Raising a lower bound a few operators at a time: the π electrons of acrolein

Acrolein (C₃H₄O, SMILES C=CC=O, with its heavy atoms numbered from the left). Bond lengths in Å: C1–C2 1.33; C3–O 1.20. We keep 4 electrons in 4 atom-centred combinations of RHF/cc-pVDZ orbitals, and freeze the other 26. They are 1 = p(C1), 2 = p(C2), 3 = p(C3), 4 = p(O).

Let a_p and b_p remove an up and a down electron from orbital p, and E_pq = a_p†a_q + b_p†b_q. Then H = Σ h_pq E_pq + ½ Σ (pq|rs) (E_pq E_rs − δ_qr E_ps) is defined by these rounded integrals, with h_pq = h_qp and (pq|rs) = (qp|rs) = (rs|pq). Any others are set to zero. That can drop small repulsion integrals, apart from their mean field, which we add to h. With that and the rounding, this H is only a model of the active space. Energies are in millihartree.
h11 = −1018, h22 = −1186, h33 = −1259, h44 = −1424, h12 = −145, h13 = 10, h14 = −2, h23 = −110, h24 = 11, h34 = −164
(11|11) = 604, (11|22) = 337, (11|33) = 203, (11|44) = 146, (22|22) = 622, (22|33) = 312, (22|44) = 213, (33|33) = 646, (33|44) = 382, (44|44) = 814
(12|12) = 7, (23|23) = 4, (34|34) = 7
(11|12) = −12, (11|14) = 4, (11|23) = −2, (11|34) = −3, (22|12) = −13, (22|23) = −6, (22|24) = 5, (22|34) = −4, (33|12) = −3, (33|23) = −9, (33|34) = −7, (44|12) = −2, (44|13) = −3, (44|14) = 4, (44|23) = −6, (44|24) = 3, (44|34) = −13

E₀ is the lowest energy of this finite-basis H for 4 electrons with total spin 0. ⟨H⟩ is linear in the moments γ_pq = ⟨E_pq⟩ and Γ(pq|rs) = ⟨E_pq E_rs⟩ − δ_qr γ_ps, the spin-free one- and two-electron reduced density matrices (RDMs). As H is real, we can take the state to be real, with γ_pq = γ_qp and Γ(pq|rs) = Γ(rs|pq) = Γ(qp|sr). Minimizing ⟨H⟩ over all values of the moments that meet a chosen set of necessary conditions is a semidefinite program, and gives a lower bound (the variational 2-RDM method, or bootstrap).

Our operators are the excitations E_pq, the triplet excitations M_pq = √6 b_p†a_q, the singlet pairs S_pq = b_q a_p + b_p a_q, the triplet pairs T_pq = √6 a_q a_p, the hole pairs S† and T†, and c_p = √2 a_p and c†. The square roots only clear fractions. Averaging a state over all directions of its spin leaves γ and Γ unchanged, so we always do so, for trial states too. Then γ and Γ determine the averages of our operators' products. Normal ordering gives
⟨E_pq†E_rs⟩ = δ_pr γ_qs + Γ(qp|rs)
⟨M_pq†M_rs⟩ = 3δ_pr γ_qs − Γ(qp|rs) − 2Γ(qs|rp)
⟨S_pq†S_rs⟩ = Γ(pr|qs) + Γ(ps|qr)
⟨T_pq†T_rs⟩ = Γ(pr|qs) − Γ(ps|qr)
For holes, add 2δ_pq w_rs + 2δ_rs w_pq − δ_ps w_rq − δ_rq w_ps to each Γ(pq|rs), where w = δ − γ.

The N-representability conditions that we impose are:
- Sum rules, two for the number of electrons and one for the total spin: Σ γ_pp = 4, Σ_r Γ(pq|rr) = 3γ_pq and Σ_r Γ(pr|rq) = 0.
- Box bounds: 0 ≤ γ_pp ≤ 2, 0 ≤ Γ(pp|qq) ≤ 4, and any other γ is within ±1 and Γ within ±2.
- ⟨A†A⟩ ≥ 0 for each single operator A above.
- The square O†O has ⟨O†O⟩ ≥ 0 for every real combination O of the operators in a chosen basis, so that their moment matrix ⟨A†B⟩ is positive semidefinite. It has a block for each type of operator, and the constant 1 counts as type E. Complete blocks give the P (S, T), Q (S†, T†) and G (E, M) conditions.

This H is small enough to diagonalize, so we do that first. To make a trial state, we take the main kets of the exact lowest state, and optimize and round their amplitudes. This trial state, which we don't normalize, gives an upper bound. In its kets, pq creates the singlet pair a_p†b_q† + a_q†b_p†, and pp creates a_p†b_p†.
ψ = 100|12 44⟩ + 94|12 34⟩ + 74|22 44⟩ + 68|22 34⟩ + 65|11 34⟩ + 60|11 44⟩ + 42|12 33⟩ + 31|13 44⟩ − 30|14 33⟩ + 29|11 33⟩ + 27|22 33⟩ + 24|23 44⟩ − 20|14 22⟩ − 20|24 33⟩ + 14|11 24⟩ − 12|14 23⟩ − 7|13 22⟩ + 5|11 23⟩ + 5|33 44⟩
Its energy is U ≈ −3790.386, and its correlation energy, counted from the determinant of its most occupied natural orbitals, is 56. The orbitals hold 0.96, 1.00, 0.77 and 1.27 electrons. By the gap we mean U minus the lower bound, and by a gain or loss a rise or fall of the lower bound. We also solve with complete blocks beforehand, and use that bound and E₀ to judge our progress and decide when to stop.

We start from an empty basis, and add 31 operators by a quick search that, after each solve, takes the candidate with the highest estimated gain per operator. That gives this basis:
Block E: all but the constant, E13, E24, E34, E41 and E42
Block M: M42, M43, M44
Block S: all but S12, S13, S22 and S23
Block S†: S11†, S12†, S22†, S24†, S33†
Block c: all but c1
Block c†: all but c1†
The bound is then −3830.9.

At each step we look for single operators or small groups that would rule out the current minimizer, and shortlist them, mainly by cheap estimates that use ψ. We try each candidate by solving again, and keep the one that raises the bound most per operator. Those that we show or work through are picked afterwards: the winner, and a sample that favours large gains and violations. Choices are made before rounding, and ties or very near ties are broken arbitrarily. Gains, losses and computed bounds follow from the rounded gaps, so a very small gain or loss shows as zero. Moments, matrix entries, weights and other diagnostics are each rounded from unrounded values, so they can disagree in the last digits, or show as zero when small. Numbers are computed in floating point unless they are called proved. Proved bounds are rounded outwards, and the windows between them come from the printed numbers, as do percentages. By the minimizer we mean the optimal moments, taken near their analytic centre if they aren't unique.

The dual solution is a certificate: it writes ⟨H⟩ as the bound plus nonnegative terms, such as weighted squares. A term's slack is its value in ψ, so the slacks add up to the gap and show where the bound, or ψ, falls short. In a tight certificate, an operator's square can therefore have a large weight only if the operator nearly annihilates ψ. A certificate's split into squares isn't unique, so squares that we quote in different places can come from different splits. In tables, O combines the new operators, and perhaps some already in the basis, so that its square has a negative average at the minimizer.

Step 1. The gap is 40.5. We try 34 candidates, and show 9.
The off-diagonal moments that lower the minimizer's energy most, relative to ψ, are γ23 = 0.41 (0.27 in ψ; coefficient −220 in ⟨H⟩, counting every term with this moment), Γ(23|44) = 0.59 (0.37 in ψ; coefficient −12 in ⟨H⟩) and Γ(22|24) = −0.19 (0.01 in ψ; coefficient 10 in ⟨H⟩).
add | O | ⟨O†O⟩ | in ψ | gain
E13, E34, E41 | E41 − 0.8 E33 + 0.7 E31 + 0.7 E34 − 0.6 E13 | −1.2 | 0.50 | 25.7
E34 | E33 − 0.8 E34 − 0.7 E44 − 0.6 E14 + 0.6 E22 | −0.50 | 0.58 | 13.8
M12 | M43 + 0.8 M12 | −0.58 | 1.3 | 0.2
M21 | M43 + 0.5 M21 − 0.3 M44 | −0.28 | 0.34 | 0.0
M41 | M41 − 0.8 M42 − 0.3 M44 | −0.32 | 0.40 | 1.0
S13 | S13 + 0.9 S44 − 0.7 S34 | −1.8 | 0.22 | 1.6
S13† | S24† − 0.9 S13† | −0.76 | 0.19 | 1.2
S44† | S44† − 0.6 S11† | −0.47 | 0.45 | 1.9
c1† | c3† + c4† + 0.8 c2† + 0.7 c1† | −0.47 | 0.19 | 1.9
We keep E34, which moves an electron from p(O) to p(C3). The new certificate has E34 in the square of E44 − 0.75 E22 − 0.59 E11 + 0.26 E34 + …, with weight 115.

Step 2. The gap is 26.68. We try 34 candidates, and show 10.
Terms with most slack, taking at most one from each block: the square of E11 + 0.66 E22 − 0.61 E33 − 0.52 E23 + … with weight 29 has 7; the square of S24 − 0.42 S34 − 0.42 S14 + 0.33 S44 + … with weight 36 has 3.4; the square of S22† + 0.97 S12† + 0.74 S11† + 0.25 S24† + … with weight 12 has 2.9.
Off the diagonal, the energy is lowered most by γ23 = 0.39 (0.27 in ψ; coefficient −220 in ⟨H⟩), Γ(23|44) = 0.51 (0.37 in ψ; coefficient −12 in ⟨H⟩) and Γ(22|24) = −0.10 (0.01 in ψ; coefficient 10 in ⟨H⟩).
The minimizer has Γ(14|23) = 0.37 (−0.05 in ψ; coefficient 0 in ⟨H⟩) and Γ(13|42) = 0 (−0.36 in ψ; coefficient 0 in ⟨H⟩). For A = E13, B = E23, C = E41 and D = E24,
⟨A†A⟩ = γ33 + Γ(13|31) = 0.26
⟨A†B⟩ = Γ(13|32) = −0.36, ⟨B†B⟩ = γ33 + Γ(23|32) = 0.65
⟨A†C⟩ = Γ(13|14) = 0.25, ⟨B†C⟩ = Γ(14|23) = 0.37, ⟨C†C⟩ = γ11 + Γ(14|41) = 0.59
⟨A†D⟩ = Γ(13|42) = 0, ⟨B†D⟩ = γ34 + Γ(23|42) = 0.41, ⟨C†D⟩ = Γ(14|24) = 0, ⟨D†D⟩ = γ44 + Γ(24|42) = 0.46
So O = A + 0.9B − 0.7C − 0.5D has ⟨O†O⟩ = −0.64, against 0.64 in ψ.
Adding E13, E24 and E41 gains 11.92, and separately they gain 8.86, 1.31 and 1.83.
Other candidates:
add | O | ⟨O†O⟩ | in ψ | gain
E13 | E13 − 0.7 E44 + 0.6 E23 + 0.5 E43 | −0.46 | 0.17 | 8.86
M41 | M43 + 0.7 M41 − 0.7 M42 − 0.4 M44 | −0.18 | 0.12 | 0.38
S13 | S13 − 0.7 S24 + 0.4 S44 | −0.89 | 0.28 | 2.42
S13† | S24† − 0.8 S13† | −0.57 | 0.15 | 2.81
S14† | S24† + 0.6 S14† − 0.4 S33† | −0.20 | 0.072 | 2.14
S23† | S24† + 0.7 S23† + 0.6 S22† | −0.53 | 0.18 | 4.38
T12, T13 | T12 − 0.3 T13 | −0.15 | 0.014 | 4.74
T24†, T34† | T34† + 0.3 T24† | −0.15 | 0.014 | 4.74
c1† | c3† + c4† + 0.9 c2† + 0.7 c1† | −0.44 | 0.19 | 1.93
We keep E13, which moves an electron from p(C3) to p(C1). To see why E13 and E23 go together, note that E13|22 34⟩ = −E23|12 34⟩. These kets have amplitudes 68 and 94 in ψ, so they cancel in E13 + 0.72 E23. Its square averages to 0.17 in ψ, against 0.37 for E13 alone. The new certificate has E13 in the square of E13 + 0.85 E23 + 0.54 E32 − 0.5 E44 + …, with weight 16.

Step 3. The gap is 17.82. We try 32 candidates, and show 9.
Terms with most slack: the square of E22 + 0.88 E31 − 0.6 E32 − 0.54 E23 + … with weight 32 has 4.2; the square of S24 − 0.5 S34 − 0.44 S14 + 0.43 S44 + … with weight 29 has 2.3.
Off the diagonal, the energy is lowered most by γ23 = 0.34 (0.27 in ψ; coefficient −220 in ⟨H⟩), Γ(22|24) = −0.12 (0.01 in ψ; coefficient 10 in ⟨H⟩), Γ(23|44) = 0.46 (0.37 in ψ; coefficient −12 in ⟨H⟩) and Γ(14|44) = −0.24 (−0.16 in ψ; coefficient 8 in ⟨H⟩).
The minimizer has Γ(12|21) = 0.69 (0.62 in ψ; coefficient 7 in ⟨H⟩), Γ(12|31) = −0.09 (0.00 in ψ; coefficient 0 in ⟨H⟩), Γ(11|23) = 0.27 (0.23 in ψ; coefficient −4 in ⟨H⟩), Γ(11|22) = 0.69, Γ(11|33) = 0.74 and Γ(13|31) = −0.50. For O = T12 − 0.3 T13,
⟨O†O⟩ = [Γ(11|22) − Γ(12|21)] + 0.09[Γ(11|33) − Γ(13|31)] − 0.6[Γ(11|23) − Γ(12|31)] = 0.000 + 0.112 − 0.216 = −0.104, against 0.014 in ψ.
Adding T12 and T13 gains 3.25.
Other candidates:
add | O | ⟨O†O⟩ | in ψ | gain
E41 | E31 + E41 | −1.7 | 0.11 | 3.02
M11 | M43 − 0.6 M11 | −1.0 | 1.0 | 0.58
M12 | M43 + 0.9 M12 | −2.3 | 1.5 | 0.38
M14 | M43 − 0.3 M14 − 0.3 M44 − 0.2 M42 | −0.14 | 0.18 | 0.00
M31 | M43 + 0.9 M31 + 0.8 M42 − 0.6 M44 | −0.16 | 0.55 | 0.16
S13 | S13 − 0.9 S24 | −1.8 | 0.19 | 0.71
S23† | S24† − 0.6 S23† − 0.4 S33† | −0.25 | 0.92 | 0.90
T24†, T34† | T34† + 0.3 T24† | −0.11 | 0.014 | 3.25
We keep E41, which moves an electron from p(C1) to p(O). The operator E41 + 0.8 E31 puts an electron into the bonding combination of p(O) and p(C3), φ4 + 0.8φ3 (where φ_p is orbital p), which already holds 1.91 electrons. So its square averages to only 0.094 in ψ, against 0.48 for E41 alone. The new certificate has E41 in the square of E13 + 0.7 E31 − 0.63 E11 + 0.62 E41 + 0.39 E44 + …, with weight 15, and its cross terms with E41 supply 7.2 of the coefficient 8 of Γ(14|44) in ⟨H⟩.

Step 4. The gap is 14.80. We try 31 candidates, and show 9.
Slack in each block or other part of the certificate, leaving out any that rounds to zero: single operators 1.0, E 9.9, M 0.3, S 2.4, S† 1.2.
The minimizer has Γ(33|44) = 0.77 (0.70 in ψ) and γ23 = 0.32 (0.27 in ψ; coefficient −220 in ⟨H⟩). For A = M44, B = M43, C = M34 and D = M42,
⟨A†A⟩ = 3γ44 − 3Γ(44|44) = 1.887
⟨A†B⟩ = 3γ34 − 3Γ(34|44) = 0.698, ⟨B†B⟩ = 3γ33 − 2Γ(33|44) − Γ(34|43) = 0.351
⟨A†C⟩ = −3Γ(34|44) = −1.843, ⟨B†C⟩ = −3Γ(34|34) = −0.687, ⟨C†C⟩ = 3γ44 − 2Γ(33|44) − Γ(34|43) = 1.819
⟨A†D⟩ = 3γ24 − 3Γ(24|44) = −0.166, ⟨B†D⟩ = 3γ23 − 2Γ(23|44) − Γ(24|43) = 0.268, ⟨C†D⟩ = −3Γ(24|34) = 0, ⟨D†D⟩ = 3γ22 − 2Γ(22|44) − Γ(24|42) = 1.18
So O = A − 0.8B + 0.7C + 0.3D has ⟨O†O⟩ = −0.047, against 0.060 in ψ.
Adding M34 gains 0.00.
Other candidates:
add | O | ⟨O†O⟩ | in ψ | gain
E24 | E13 − E14 − 0.8 E24 − 0.4 E11 | −0.37 | 0.27 | 0.04
E42 | E42 + 0.9 E32 − 0.8 E31 | −0.46 | 0.25 | 2.18
M21 | M43 + 0.6 M21 − 0.3 M44 | −0.43 | 0.43 | 0.00
S13† | S11† + S12† + 0.6 S22† + 0.3 S13† | −0.035 | 0.074 | 0.28
S23† | S24† + 0.7 S23† + 0.4 S22† | −0.20 | 0.086 | 1.31
S44† | S44† + 0.5 S11† − 0.4 S33† + 0.3 S12† | −0.086 | 0.047 | 0.15
T12, T13 | T12 − 0.3 T13 | −0.10 | 0.014 | 2.42
T24†, T34† | T34† + 0.3 T24† | −0.10 | 0.014 | 2.42
We keep E42, which moves an electron from p(C2) to p(O). The operator E42 + 0.8 E32 puts an electron into the bonding combination of p(O) and p(C3), φ4 + 0.8φ3, which already holds 1.91 electrons. So its square averages to only 0.10 in ψ, against 0.31 for E42 alone. The new certificate has E42 in the square of E42 + 0.53 E32 − 0.46 E43 + 0.1 E22 + …, with weight 25, and its cross terms with E42 supply 5.3 of the coefficient 10 of Γ(22|24) in ⟨H⟩.

Step 5. The gap is 12.62. We try 30 candidates, and show 9.
Terms with most slack: the square of E11 − 0.92 E44 + 0.78 E32 − 0.38 E12 + … with weight 55 has 3.0; the square of S12† + 0.83 S22† + 0.81 S11† − 0.1 S24† + … with weight 21 has 1.1.
Off the diagonal, the energy is lowered most by γ23 = 0.307 (0.274 in ψ; coefficient −220 in ⟨H⟩), Γ(23|44) = 0.43 (0.37 in ψ; coefficient −12 in ⟨H⟩) and Γ(12|12) = 0.21 (0.28 in ψ; coefficient 7 in ⟨H⟩).
The minimizer has Γ(12|12) = 0.205 (0.28 in ψ; coefficient 7 in ⟨H⟩), Γ(11|11) = 0.22 (0.27 in ψ), Γ(22|22) = 0.27 (0.33 in ψ), Γ(11|12) = 0.405, Γ(11|22) = 0.68, Γ(12|21) = 0.67 and Γ(12|22) = 0.444. For O = S12 − 0.9 S11 − 0.8 S22,
⟨O†O⟩ = [Γ(11|22) + Γ(12|21)] + 1.62Γ(11|11) + 1.28Γ(22|22) − 3.6Γ(11|12) − 3.2Γ(12|22) + 2.88Γ(12|12) = 1.35 + 0.36 + 0.35 − 1.46 − 1.42 + 0.59 = −0.23, against 0.030 in ψ.
Adding S12 and S22 gains 3.51, and separately they gain 1.61 and 0.18.
Other candidates:
add | O | ⟨O†O⟩ | in ψ | gain
M31 | M43 − 0.6 M42 − 0.3 M31 − 0.3 M44 | −0.017 | 0.060 | 0.11
M34 | M43 − 0.9 M44 − 0.6 M34 − 0.3 M42 | −0.085 | 0.061 | 0.94
M41 | M43 − 0.4 M44 − 0.34 M41 | −0.0056 | 0.021 | 0.18
S12 | S11 − 0.6 S12 | −0.053 | 0.010 | 1.61
S13 | S13 − 0.8 S24 − 0.5 S11 | −0.093 | 0.081 | 0.44
S34† | S33† + 0.9 S34† − 0.5 S24† | −0.084 | 0.027 | 1.56
S44† | S44† + 0.9 S24† + 0.6 S11† − 0.6 S22† − 0.5 S33† | −0.12 | 0.032 | 0.01
T24†, T34† | T34† + 0.2 T24† | −0.045 | 0.0025 | 1.34
We keep S12 and S22. The operator S12 − S22 takes an electron from the antibonding combination of p(C1) and p(C2), φ1 − φ2, which holds only 0.09 electrons. So its square averages to only 0.14 in ψ, against 1.3 for S12 alone. The new certificate has S12 in the square of S11 − 0.92 S12 + 0.52 S22 + 0.17 S14 + …, with weight 36.

Step 6. The gap is 9.11. We try 28 candidates, and show 10.
Terms with most slack: the square of E44 − 0.89 E32 + 0.75 E31 − 0.59 E43 + … with weight 22 has 2.4; the square of S34 − 0.98 S22 − 0.84 S44 + 0.73 S11 + … with weight 15 has 0.7; the square of S11† + 0.96 S12† + 0.49 S22† + 0.18 S24† + … with weight 23 has 0.7.
(a) The minimizer has Γ(22|23) = 0.145 (0.117 in ψ; coefficient −12 in ⟨H⟩) and Γ(22|24) = −0.03 (0.01 in ψ; coefficient 10 in ⟨H⟩). For A = S22, B = S23, C = S11 and D = S24,
⟨A†A⟩ = 2Γ(22|22) = 0.57
⟨A†B⟩ = 2Γ(22|23) = 0.290, ⟨B†B⟩ = Γ(22|33) + Γ(23|32) = 0.51
⟨A†C⟩ = 2Γ(12|12) = 0.510, ⟨B†C⟩ = 2Γ(12|13) = 0.09, ⟨C†C⟩ = 2Γ(11|11) = 0.48
⟨A†D⟩ = 2Γ(22|24) = −0.068, ⟨B†D⟩ = Γ(22|34) + Γ(23|42) = 0.44, ⟨C†D⟩ = 2Γ(12|14) = −0.15, ⟨D†D⟩ = Γ(22|44) + Γ(24|42) = 0.53
So O = A − 0.9B − 0.6C + 0.6D has ⟨O†O⟩ = −0.14, against 0.049 in ψ.
Adding S23 gains 1.85.
(b) The minimizer has γ33 = 0.792 (0.773 in ψ) and Γ(23|44) = 0.43 (0.37 in ψ; coefficient −12 in ⟨H⟩). For A = S33†, B = S34† and C = S24†,
⟨A†A⟩ = 4 − 4γ33 + 2Γ(33|33) = 1.147
⟨A†B⟩ = −2γ34 + 2Γ(33|34) = −1.164, ⟨B†B⟩ = 2 − γ33 − γ44 + Γ(33|44) + Γ(34|43) = 1.20
⟨A†C⟩ = 2Γ(23|43) = 0.254, ⟨B†C⟩ = −γ23 + Γ(23|44) + Γ(24|43) = −0.103, ⟨C†C⟩ = 2 − γ22 − γ44 + Γ(22|44) + Γ(24|42) = 0.28
So O = A + 0.9B − 0.5C has ⟨O†O⟩ = −0.068, against 0.027 in ψ.
Adding S34† gains 1.79.
Gains from other candidates: E24 → 1.56; M21 → 0.15; M22 → 0.44; M41 → 0.08; S13† → 0.06; S44† → 0.42; T12 and T13 → 1.27; T24† and T34† → 1.27.
We keep S23, which takes a singlet pair from p(C2) and p(C3). The operator S23 − 0.8 S24 takes an electron from the antibonding combination of p(C3) and p(O), φ3 − 0.8φ4, which holds only 0.13 electrons. So its square averages to only 0.12 in ψ, against 0.46 for S23 alone. The new certificate has S23 in the square of S22 + 0.6 S24 − 0.56 S23 − 0.33 S12 + …, with weight 27.

Step 7. The gap is 7.26. We try 27 candidates, and show 9.
Off the diagonal, the energy is lowered most by γ23 = 0.296 (0.274 in ψ; coefficient −220 in ⟨H⟩), Γ(23|44) = 0.41 (0.37 in ψ; coefficient −12 in ⟨H⟩) and Γ(14|44) = −0.20 (−0.16 in ψ; coefficient 8 in ⟨H⟩).
add | O | ⟨O†O⟩ | in ψ | gain
E24 | E24 − E31 − E41 − 0.6 E23 + 0.4 E14 + 0.2 E34 | −0.067 | 0.093 | 0.72
M22 | M43 − 0.4 M44 − 0.3 M42 + 0.06 M22 | −0.0062 | 0.0046 | 0.43
M34 | M43 − 0.65 M44 − 0.3 M42 − 0.27 M34 | −0.0061 | 0.014 | 0.11
S13 | S13 − 0.7 S24 − 0.3 S12 | −0.045 | 0.063 | 0.22
S34† | S33† + 0.9 S22† + 0.9 S34† − 0.8 S24† + 0.6 S12† | −0.14 | 0.053 | 0.55
S44† | S44† − 0.7 S11† − 0.5 S12† − 0.4 S33† | −0.075 | 0.0034 | 0.08
T12, T23 | T12 − 0.2 T23 | −0.040 | 0.0087 | 1.06
T12, T23, T34 | T12 − 0.3 T34 − 0.1 T23 | −0.050 | 0.013 | 1.18
T14†, T34† | T34† − 0.2 T14† | −0.040 | 0.0087 | 1.06
We keep E24, which moves an electron from p(O) to p(C2).

Step 8. The gap is 6.54. We try 26 candidates, and show 11.
Terms with most slack: the square of E22 − 0.86 E44 + 0.73 E32 − 0.51 E33 + … with weight 78 has 1.8; the square of S24 + 0.9 S11 − 0.69 S12 − 0.48 S14 + … with weight 11 has 0.7; the square of S12† + 0.82 S11† + 0.7 S22† − 0.04 S33† + … with weight 27 has 0.6.
(a) The minimizer has Γ(14|32) = −0.56 (−0.47 in ψ; coefficient 0 in ⟨H⟩). For A = M12, B = M11, C = M43 and D = M13,
⟨A†A⟩ = 3γ22 − 2Γ(11|22) − Γ(12|21) = 0.970
⟨A†B⟩ = 3γ12 − 3Γ(11|12) = 1.419, ⟨B†B⟩ = 3γ11 − 3Γ(11|11) = 2.09
⟨A†C⟩ = −Γ(12|34) − 2Γ(14|32) = 0.26, ⟨B†C⟩ = −Γ(11|34) − 2Γ(13|41) = 0.10, ⟨C†C⟩ = 3γ33 − 2Γ(33|44) − Γ(34|43) = 0.36
⟨A†D⟩ = 3γ23 − 2Γ(11|23) − Γ(12|31) = 0.42, ⟨B†D⟩ = 3γ13 − 3Γ(11|13) = 0.19, ⟨C†D⟩ = −Γ(13|34) − 2Γ(14|33) = 0.17, ⟨D†D⟩ = 3γ33 − 2Γ(11|33) − Γ(13|31) = 1.35
So O = A − 0.6B − 0.4C − 0.2D has ⟨O†O⟩ = −0.12, against 0.053 in ψ.
Adding M11, M12 and M13 gains 2.47, and separately they gain 0.29, 0.55 and 0.14.
(b) The minimizer has γ33 = 0.787 (0.773 in ψ) and Γ(23|44) = 0.400 (0.366 in ψ; coefficient −12 in ⟨H⟩). For A = S33†, B = S34† and C = S24†,
⟨A†A⟩ = 4 − 4γ33 + 2Γ(33|33) = 1.159
⟨A†B⟩ = −2γ34 + 2Γ(33|34) = −1.173, ⟨B†B⟩ = 2 − γ33 − γ44 + Γ(33|44) + Γ(34|43) = 1.210
⟨A†C⟩ = 2Γ(23|43) = 0.229, ⟨B†C⟩ = −γ23 + Γ(23|44) + Γ(24|43) = −0.111, ⟨C†C⟩ = 2 − γ22 − γ44 + Γ(22|44) + Γ(24|42) = 0.27
So O = A + 0.9B − 0.4C has ⟨O†O⟩ = −0.032, against 0.020 in ψ.
Adding S34† gains 0.34.
Gains from other candidates: M11 → 0.29; M12 → 0.55; M21 → 0.34; M34 → 0.16; M41 → 0.63; S14† → 0.03; S44† → 0.01; T12 and T23 → 0.89; T14† and T34† → 0.89.
We keep M11, M12 and M13. The operator M11 − M12 takes an electron from the antibonding combination of p(C1) and p(C2), φ1 − φ2, which holds only 0.09 electrons. So its square averages to only 0.26 in ψ, against 2.1 for M11 alone. The new certificate has M11 in the square of M12 − 0.66 M11 − 0.17 M13 − 0.05 M44 + …, with weight 48, and its cross terms with M11 supply −190 of the coefficient −290 of γ12 in ⟨H⟩.

Step 9. The gap is 4.07. We try 23 candidates, and show 10.
Terms with most slack: the square of E44 − 0.53 E43 − 0.49 E22 − 0.42 E11 + … with weight 91 has 1.0; the square of S34 − 0.88 S33 + 0.8 S11 − 0.73 S44 + … with weight 16 has 0.6.
(a) The minimizer has Γ(33|44) = 0.731 (0.700 in ψ) and Γ(14|43) = −0.35 (−0.31 in ψ; coefficient 0 in ⟨H⟩). For A = M34, B = M44, C = M13 and D = M12,
⟨A†A⟩ = 3γ44 − 2Γ(33|44) − Γ(34|43) = 1.851
⟨A†B⟩ = −3Γ(34|44) = −1.821, ⟨B†B⟩ = 3γ44 − 3Γ(44|44) = 1.897
⟨A†C⟩ = −3Γ(13|43) = −0.124, ⟨B†C⟩ = −Γ(13|44) − 2Γ(14|43) = 0.485, ⟨C†C⟩ = 3γ33 − 2Γ(11|33) − Γ(13|31) = 1.32
⟨A†D⟩ = −Γ(12|43) − 2Γ(13|42) = −0.068, ⟨B†D⟩ = −Γ(12|44) − 2Γ(14|42) = −0.030, ⟨C†D⟩ = 3γ23 − 2Γ(11|23) − Γ(12|31) = 0.38, ⟨D†D⟩ = 3γ22 − 2Γ(11|22) − Γ(12|21) = 1.02
So O = A + B − 0.3C + 0.2D has ⟨O†O⟩ = −0.036, against 0.038 in ψ.
Adding M34 gains 0.74.
(b) The minimizer has Γ(12|34) = 0.87 (0.81 in ψ; coefficient 0 in ⟨H⟩) and Γ(24|42) = −0.716 (−0.684 in ψ; coefficient 0 in ⟨H⟩). For A = S24†, B = S13† and C = S33†,
⟨A†A⟩ = 2 − γ22 − γ44 + Γ(22|44) + Γ(24|42) = 0.287
⟨A†B⟩ = Γ(12|34) + Γ(14|32) = 0.364, ⟨B†B⟩ = 2 − γ11 − γ33 + Γ(11|33) + Γ(13|31) = 0.560
⟨A†C⟩ = 2Γ(23|43) = 0.232, ⟨B†C⟩ = −2γ13 + 2Γ(13|33) = −0.099, ⟨C†C⟩ = 4 − 4γ33 + 2Γ(33|33) = 1.17
So O = A − 0.7B − 0.3C has ⟨O†O⟩ = −0.024, against 0.073 in ψ.
Adding S13† gains 0.16.
Gains from other candidates: M14 → 0.22; M21, M23 and M41 → 0.92; M21 and M41 → 0.85; M22 → 0.41; M32 → 0.05; M41 → 0.51; S13 → 0.65; S44† → 0.01.
We keep M34, which moves an electron from p(O) to p(C3) and flips its spin. Note that M44|12 34⟩ = −M34|12 44⟩. These kets have amplitudes 94 and 100 in ψ, so they cancel in M44 + 0.94 M34. Its square averages to 0.10 in ψ, against 1.9 for M44 alone. The new certificate has M34 in the square of M44 − 0.7 M43 + 0.69 M34 + 0.11 M11 + …, with weight 21, and its cross terms with M34 supply −3.1 of the coefficient −6 of Γ(11|34) in ⟨H⟩.

Step 10. The gap is 3.33. We try 22 candidates, and show 7.
Slack by part: E 1.73, M 0.62, S 0.60, S† 0.38.
(a) The minimizer has Γ(33|44) = 0.727 (0.700 in ψ) and Γ(23|44) = 0.41 (0.37 in ψ; coefficient −12 in ⟨H⟩). For A = M34, B = M44 and C = M24,
⟨A†A⟩ = 3γ44 − 2Γ(33|44) − Γ(34|43) = 1.866
⟨A†B⟩ = −3Γ(34|44) = −1.8239, ⟨B†B⟩ = 3γ44 − 3Γ(44|44) = 1.883
⟨A†C⟩ = −2Γ(23|44) − Γ(24|43) = −0.567, ⟨B†C⟩ = −3Γ(24|44) = 0.095, ⟨C†C⟩ = 3γ44 − 2Γ(22|44) − Γ(24|42) = 2.00
So O = A + 0.95B + 0.24C has ⟨O†O⟩ = −0.014, against 0.0088 in ψ.
Adding M24 gains 0.28.
(b) The minimizer has Γ(12|34) = 0.85 (0.81 in ψ; coefficient 0 in ⟨H⟩) and Γ(14|22) = −0.217 (−0.193 in ψ; coefficient 0 in ⟨H⟩). For A = S13, B = S24, C = S12 and D = S22,
⟨A†A⟩ = Γ(11|33) + Γ(13|31) = 0.308
⟨A†B⟩ = Γ(12|34) + Γ(14|32) = 0.351, ⟨B†B⟩ = Γ(22|44) + Γ(24|42) = 0.559
⟨A†C⟩ = Γ(11|23) + Γ(12|31) = 0.258, ⟨B†C⟩ = Γ(12|24) + Γ(14|22) = −0.169, ⟨C†C⟩ = Γ(11|22) + Γ(12|21) = 1.288
⟨A†D⟩ = 2Γ(12|32) = 0.223, ⟨B†D⟩ = 2Γ(22|24) = −0.008, ⟨C†D⟩ = 2Γ(12|22) = 0.881, ⟨D†D⟩ = 2Γ(22|22) = 0.63
So O = A − 0.8B − 0.7C + 0.6D has ⟨O†O⟩ = −0.053, against 0.068 in ψ.
Adding S13 gains 0.30.
Gains from other candidates: M21 and M41 → 0.46; M23 → 0.07; M32 → 0.02; S23† → 0.09; T12, T14 and T34 → 0.15.
We keep S13, which takes a singlet pair from p(C1) and p(C3). Note that S13|11 34⟩ = S24|12 44⟩. These kets have amplitudes 65 and 100 in ψ, so they cancel in S13 − 0.65 S24. Its square averages to 0.13 in ψ, against 0.33 for S13 alone. The new certificate has S13 in the square of S13 − 0.89 S12 − 0.77 S24 + 0.77 S11 + …, with weight 9.2.

Steps 11 to 14, showing only what we keep:
step | gap | add | O | ⟨O†O⟩ | in ψ | gain
11 | 3.03 | M24 | M34 + M44 + 0.2 M24 | −0.016 | 0.0090 | 0.35
12 | 2.676 | S44† | S44† + 0.5 S22† − 0.4 S33† + 0.3 S12† | −0.033 | 0.0056 | 0.300
13 | 2.376 | M14 | M43 − 0.36 M44 − 0.3 M42 − 0.13 M14 − 0.12 M24 − 0.03 M11 | −0.0033 | 0.0073 | 0.172
14 | 2.204 | S23† | S22† + 0.6 S12† + 0.4 S23† + 0.1 S33† | −0.0078 | 0.0073 | 0.196

With 17 operators added, the bound is −3792.394 and the gap is 2.008. We stop here to keep the program small.

Gains from completing one block: E → 0.000; M → 0.619; S† → 0.207; T → 0.105; T† → 0.105.
Completing every block, which gives all of P, Q and G, would leave a gap of 1.169. Adding the T1 and T2 conditions as well, ⟨O†O + OO†⟩ ≥ 0 for every cubic O, would leave 0.030.

To see which of the first 13 choices still matter, we take each out of the final basis in turn:
operators | gain when added | loss if removed now
E34 | 13.8 | 1.18
E13 | 8.86 | 0.243
E41 | 3.02 | 0.171
E42 | 2.18 | 0.126
S12, S22 | 3.51 | 4.28
S23 | 1.85 | 0.576
E24 | 0.72 | 0.291
M11, M12, M13 | 2.47 | 1.72
M34 | 0.74 | 1.22
S13 | 0.30 | 0.367
M24 | 0.35 | 0.683
S44† | 0.300 | 0.469
M14 | 0.172 | 0.196

Every eigenstate is also stationary, with ⟨[H, E_pq]⟩ = 0, which is linear in the same moments.
This is what the most violated of these conditions would have gained at step 4, where the gap was 14.80 and our choice gained 2.18:
condition | value at the minimizer | gain
⟨[H, E13]⟩ = 0 | −16 | 0.42
⟨[H, E14]⟩ = 0 | 5.2 | 0.00
⟨[H, E23]⟩ = 0 | −5.5 | 0.00
⟨[H, E24]⟩ = 0 | −58 | 0.00
⟨[H, E34]⟩ = 0 | −3.5 | 0.00
Imposing them for all p and q gains 0.42 at that step, 0.024 with the final basis, and 0.000 with complete blocks.

The sum-of-squares certificate for the conditions that we chose, rounded to rational numbers and verified in exact arithmetic, proves E₀ ≥ −3792.395. These are some of its main squares:
weight | operator | slack
115 | E44 − 0.72 E11 − 0.62 E22 − 0.37 E43 + … | 0.24
66 | S11 − 0.65 S12 + 0.23 S13 − 0.06 S24 + … | 0.06
65 | M43 − 0.82 M44 − 0.44 M34 − 0.27 M42 + … | 0.25
51 | S22 − 0.61 S12 − 0.28 S23 + 0.1 S33 + … | 0.10
29 | S22† + 0.84 S12† + 0.31 S11† + 0.29 S23† + … | 0.41
24 | S44 − 0.97 S34 + 0.45 S24 − 0.3 S13 + … | 0.14

With the trial state, we have proved −3792.395 ≤ E₀ ≤ −3790.386, a window of 2.009, or 3.6% of ψ's correlation energy. Our earlier diagonalization gave E₀ ≈ −3790.416, so the lower bound is off by 1.979 and the upper by 0.030.